Is the CCSD density matrix that of any state? Thiozone (S₃) with S–S at 2.8 Å, (12e, 9o)

The model geometry is C2v, with these bond lengths in Å: S1–S2, S2–S3 1.93. Angle: S1–S2–S3 118°. From there S1–S2 and S2–S3 are set to 2.8 Å, the pieces moving rigidly. H is the Coulomb Hamiltonian of 12 electrons in the 9 natural orbitals of a ¹A₁ CASSCF/def2-SVP solution, with 18 inner orbitals (9 a₁, 1 a₂, 2 b₁, 6 b₂) kept full. This finite model is defined by its integrals in double precision, and its lower bounds say nothing about the continuum.

Orbitals (C2v labels; main atomic weights):
1 (a₁): nonbonding; S1/S3 3p 97%
2 (b₂): nonbonding; S1/S3 3p 96%
3 (b₁): S2 3pπ
4 (b₂): σ(S–S); S1/S3 3p 54%, S2 3p 46%
5 (a₁): σ(S–S); S2 3p 53%, S1/S3 3p 47%
6 (a₂): nonbonding π; S1/S3 3p 100%
7 (b₁): π*(S–S); S1/S3 3p 93%
8 (a₁): σ*(S–S); S1/S3 3p 54%, S2 3p 44%
9 (b₂): σ*(S–S); S1/S3 3p 50%, S2 3p 49%

The determinant Φ with occupations |222222000⟩ lies at −1191.8258 hartree. E is H's lowest singlet eigenvalue, in millihartree (mEh) from there, and −E will be called the correlation energy. Which positivity conditions do the CCSD moments break, and does that take the CCSD energy below E?

Energy bounds are rounded outwards (lower ones down, upper ones up), and the Hartree–Fock, MP2, CCSD and CCSD(T) energies towards E. The bounds' gaps, and the percentages that follow, come from the printed numbers.

⟨H⟩ is linear in the one- and two-electron density matrices (the moments), so its minimum under conditions that every state obeys is a lower bound, here certified in interval arithmetic. The minimizing moments are called the optimum. With annihilators a, occupations n = a†a and their total N, ⟨B†B⟩ ≥ 0 for any linear combination B of monomials aa (D), a†a† (Q) or a†a (G). For aaa (T1) or a†aa (T2), the three-electron terms cancel in ⟨B†B + BB†⟩ ≥ 0. The moments are spin-invariant, and obey the sum rules ⟨X(N − 12)⟩ = ⟨XS_z⟩ = 0 for X = 1 or a†a.

Full CI (666 ¹A₁ functions) gives a state Ψ with the leading weights |222222000⟩ 0.377, |222220200⟩ 0.270, |222112011⟩ 0.044, |222110211⟩ 0.040, |222121110⟩ 0.034, |222211101⟩ 0.029. Another singlet lies only about 10 mEh higher, so an optimum may resemble a mixture of states more than Ψ. Ψ proves E ≤ −300.41 and is numerically exact, so a lower bound's gap to that is its own slack. MP2, CCSD (iterated from the CISD amplitudes) and CCSD(T) are floating-point values for the same H, on the restricted Hartree–Fock solution that Φ relaxes to. Its HOMO–LUMO gap is 0.24 hartree. In mEh from Φ, it lies at −70.85, MP2 at −98.65, CCSD at −250.07 and CCSD(T) at −295.98. Counted from Hartree–Fock, as is usual, the correlation energy would be only 229.56 mEh, and the shares of −E below would be 1.3 times as large.

The CCSD moments are symmetrized matrix elements between its left (Λ) and right states. They obey the sum rules and give its energy, but since the two states differ, squares need not be positive. Like the optima, they are uncertified. In this selection, n with no arrow counts both spins, and S is an orbital's spin.
rounded mean of | Ψ | CCSD | DQG+T1+T2 | DQG
n₁ | 1.974 | 1.991 | 1.843 | 1.805
n₂ | 1.972 | 1.986 | 1.828 | 1.749
n₃ | 1.946 | 1.732 | 1.838 | 1.829
n₄ | 1.719 | 1.787 | 1.722 | 1.738
n₅ | 1.680 | 1.813 | 1.687 | 1.707
n₆ | 1.144 | 1.701 | 1.288 | 1.336
n₇ | 0.906 | 0.496 | 0.925 | 0.964
n₈ | 0.368 | 0.262 | 0.494 | 0.507
n₉ | 0.292 | 0.231 | 0.376 | 0.364
a†₇↑a†₇↓a₆↓a₆↑ | −0.426 | −0.068 | −0.320 | −0.331
a†₈↑a†₈↓a₅↓a₅↑ | −0.205 | −0.105 | −0.174 | −0.207
a†₉↑a†₉↓a₄↓a₄↑ | −0.160 | −0.090 | −0.141 | −0.187
S₄·S₅ | −0.066 | −0.008 | −0.054 | −0.036
S₈·S₉ | −0.064 | −0.022 | −0.046 | −0.031

An eigenvalue is the least value of a condition's mean square over B with coefficients of norm 1. For the CCSD moments:
condition | eigenvalue | its operator B
D | −0.087 | 0.65 a₇↓a₇↑ + 0.44 a₇↓a₃↑ − 0.44 a₇↑a₃↓ + 0.42 a₃↓a₃↑ + …
Q | −0.059 | 0.75 a†₃↑a†₃↓ + 0.42 a†₇↑a†₇↓ − 0.32 a†₃↑a†₇↓ + 0.32 a†₃↓a†₇↑ + 0.15 a†₄↑a†₄↓ + …
G | −0.19 | 0.50 a†₃↑a₇↑ + 0.50 a†₃↓a₇↓ − 0.31 a†₅↑a₈↑ − 0.31 a†₅↓a₈↓ + 0.26 a†₄↑a₉↑ + …
T1 | −0.13 | 0.49 a₈↑a₃↓a₃↑ − 0.40 a₇↓a₇↑a₅↑ − 0.36 a₈↑a₇↑a₃↓ + 0.33 a₇↓a₅↑a₃↑ − 0.29 a₅↑a₃↓a₃↑ + …
T2 | −0.23 | 0.39 n₃↑a₇↑ + 0.33 a†₃↓a₇↓a₇↑ − 0.32 a†₃↓a₇↓a₃↑ − 0.29 n₇↑a₃↑ + 0.27 a†₅↓a₈↓a₃↑ + …

CCSD violates D, for example on orbitals 3 [S2 3pπ] and 7 [π*(S–S)]. Take B₁ = a₃↓a₃↑, B₂ = a₇↓a₃↑ and B₃ = a₇↓a₇↑.
rounded mean of | Ψ | CCSD
B₁†B₁ = n₃↑n₃↓ | 0.949 | 0.763
B₂†B₂ = n₃↑n₇↓ | 0.438 | 0.184
B₃†B₃ = n₇↑n₇↓ | 0.397 | 0.089
B₁†B₂ = n₃↑a†₃↓a₇↓ | −0.003 | −0.257
B₁†B₃ = a†₃↑a†₃↓a₇↓a₇↑ | −0.016 | −0.199
B₂†B₃ = n₇↓a†₃↑a₇↑ | 0.001 | −0.028
For B = B₁ + B₂ + 2B₃, the last column gives ⟨B†B⟩ = 0.763 + 0.184 + 4×0.089 − 2×0.257 − 4×0.199 − 4×0.028 = −0.119, against 2.909 in Ψ.

CCSD violates Q, for example on orbitals 3 [S2 3pπ] and 7 [π*(S–S)]. Take B₁ = a†₇↑a†₇↓ and B₂ = a†₃↑a†₃↓.
rounded mean of | Ψ | CCSD
B₁†B₁ = (1−n₇↑)(1−n₇↓) = 1 − n₇↑ − n₇↓ + n₇↑n₇↓ | 0.492 | 0.593
B₂†B₂ = (1−n₃↑)(1−n₃↓) = 1 − n₃↑ − n₃↓ + n₃↑n₃↓ | 0.003 | 0.030
B₁†B₂ = a₇↓a₇↑a†₃↑a†₃↓ = a†₃↑a†₃↓a₇↓a₇↑ | −0.016 | −0.199
In the last column the cross term's size exceeds the Cauchy–Schwarz limit √(0.593×0.030) = 0.133. For B = B₁ + 3B₂, ⟨B†B⟩ = 0.593 + 9×0.030 − 6×0.199 = −0.331, against 0.423 in Ψ.

CCSD violates G, for example on orbitals 3 [S2 3pπ] and 7 [π*(S–S)]. Take B₁ = n₃↑, B₂ = a†₇↓a₃↓ and B₃ = a†₃↑a₇↑.
rounded mean of | Ψ | CCSD
B₁†B₁ = n₃↑ | 0.973 | 0.866
B₂†B₂ = n₃↓(1−n₇↓) = n₃↓ − n₃↓n₇↓ | 0.545 | 0.717
B₃†B₃ = (1−n₃↑)n₇↑ = n₇↑ − n₃↑n₇↑ | 0.024 | 0.099
B₁†B₂ = n₃↑a†₇↓a₃↓ | −0.003 | −0.257
B₁†B₃ = a†₃↑a₃↑a†₃↑a₇↑ = a†₃↑a₇↑ | 0.000 | −0.218
B₂†B₃ = a†₃↓a₇↓a†₃↑a₇↑ = a†₃↑a†₃↓a₇↓a₇↑ | −0.016 | −0.199
For B = B₁ + B₂ + 2B₃, the last column gives ⟨B†B⟩ = 0.866 + 0.717 + 4×0.099 − 2×0.257 − 4×0.218 − 4×0.199 = −0.203, against 1.544 in Ψ.

CCSD violates T1, for example on orbitals 3 [S2 3pπ], 7 [π*(S–S)] and 8 [σ*(S–S)]. Take B₁ = a₈↑a₃↓a₃↑ and B₂ = a₈↑a₇↑a₃↓ (braces are anticommutators).
rounded mean of | Ψ | CCSD
{B₁†, B₁} = n₃↑n₃↓n₈↑ + (1−n₃↑)(1−n₃↓)(1−n₈↑) = 1 − n₃↑ − n₃↓ − n₈↑ + n₃↑n₃↓ + n₃↑n₈↑ + n₃↓n₈↑ | 0.162 | 0.083
{B₂†, B₂} = n₃↓n₇↑n₈↑ + (1−n₃↓)(1−n₇↑)(1−n₈↑) | 0.085 | 0.065
{B₁†, B₂} = −[n₃↓n₈↑ − (1−n₃↓)(1−n₈↑)]a†₃↑a₇↑ = (1 − n₃↓ − n₈↑)a†₃↑a₇↑ | −0.002 | 0.096
In the last column the cross term's size exceeds the Cauchy–Schwarz limit √(0.083×0.065) = 0.073. For B = B₁ − B₂, ⟨B†B + BB†⟩ = 0.083 + 0.065 − 2×0.096 = −0.044, against 0.251 in Ψ.

CCSD violates T2, for example on orbitals 1 [nonbonding], 3 [S2 3pπ] and 7 [π*(S–S)]. Take B₁ = a†₁↓a₇↓a₇↑ and B₂ = a†₁↓a₃↓a₃↑.
rounded mean of | Ψ | CCSD
{B₁†, B₁} = (1−n₁↓)n₇↑n₇↓ + n₁↓(1−n₇↑)(1−n₇↓) = n₁↓ − n₁↓n₇↑ − n₁↓n₇↓ + n₇↑n₇↓ | 0.494 | 0.591
{B₂†, B₂} = (1−n₁↓)n₃↑n₃↓ + n₁↓(1−n₃↑)(1−n₃↓) | 0.010 | 0.033
{B₁†, B₂} = [(1−n₁↓) + n₁↓]a†₇↑a†₇↓a₃↓a₃↑ = a†₇↑a†₇↓a₃↓a₃↑ | −0.016 | −0.199
In the last column the cross term's size exceeds the Cauchy–Schwarz limit √(0.591×0.033) = 0.140. For B = B₁ + 3B₂, ⟨B†B + BB†⟩ = 0.591 + 9×0.033 − 6×0.199 = −0.306, against 0.488 in Ψ.

The lower bounds L are:
conditions | L | gap over −E | seconds
DQ | −1423.71 | 374% | 0.2
DQG | −326.84 | 8.8% | 0.3
DQG+T1 | −325.37 | 8.3% | 0.8
DQG+T1+T2 | −307.46 | 2.3% | 5.3
Each comes with an identity ⟨H⟩ − L = a sum of squares, which holds for any moments that obey the sum rules. Split by condition, the certificates found give, in mEh:
certificate | moments | D | Q | G | T1 | T2 | rounding | ⟨H⟩ − L
DQ | Ψ | 59.55 | 1063.74 | – | – | – | 0.01 | 1123.30
DQ | CCSD | 50.46 | 1123.17 | – | – | – | 0.01 | 1173.64
DQG | Ψ | 0.19 | 12.03 | 14.19 | – | – | 0.02 | 26.43
DQG | CCSD | 0.16 | 24.16 | 52.46 | – | – | −0.01 | 76.77
DQG+T1 | Ψ | 0.00 | 10.58 | 11.68 | 2.68 | – | 0.02 | 24.96
DQG+T1 | CCSD | 0.00 | 20.93 | 49.94 | 4.43 | – | 0.00 | 75.30
DQG+T1+T2 | Ψ | 0.00 | 0.86 | 1.02 | 0.14 | 5.02 | 0.01 | 7.05
DQG+T1+T2 | CCSD | 0.00 | 7.76 | 14.80 | 0.73 | 34.09 | 0.01 | 57.39

CCSD is at least 50.34 mEh above E (about 17% of −E), although no state has its moments. CCSD(T) is at least 4.43 mEh above E (about 1.5% of −E). MP2 is at least 201.76 mEh above E (about 67% of −E).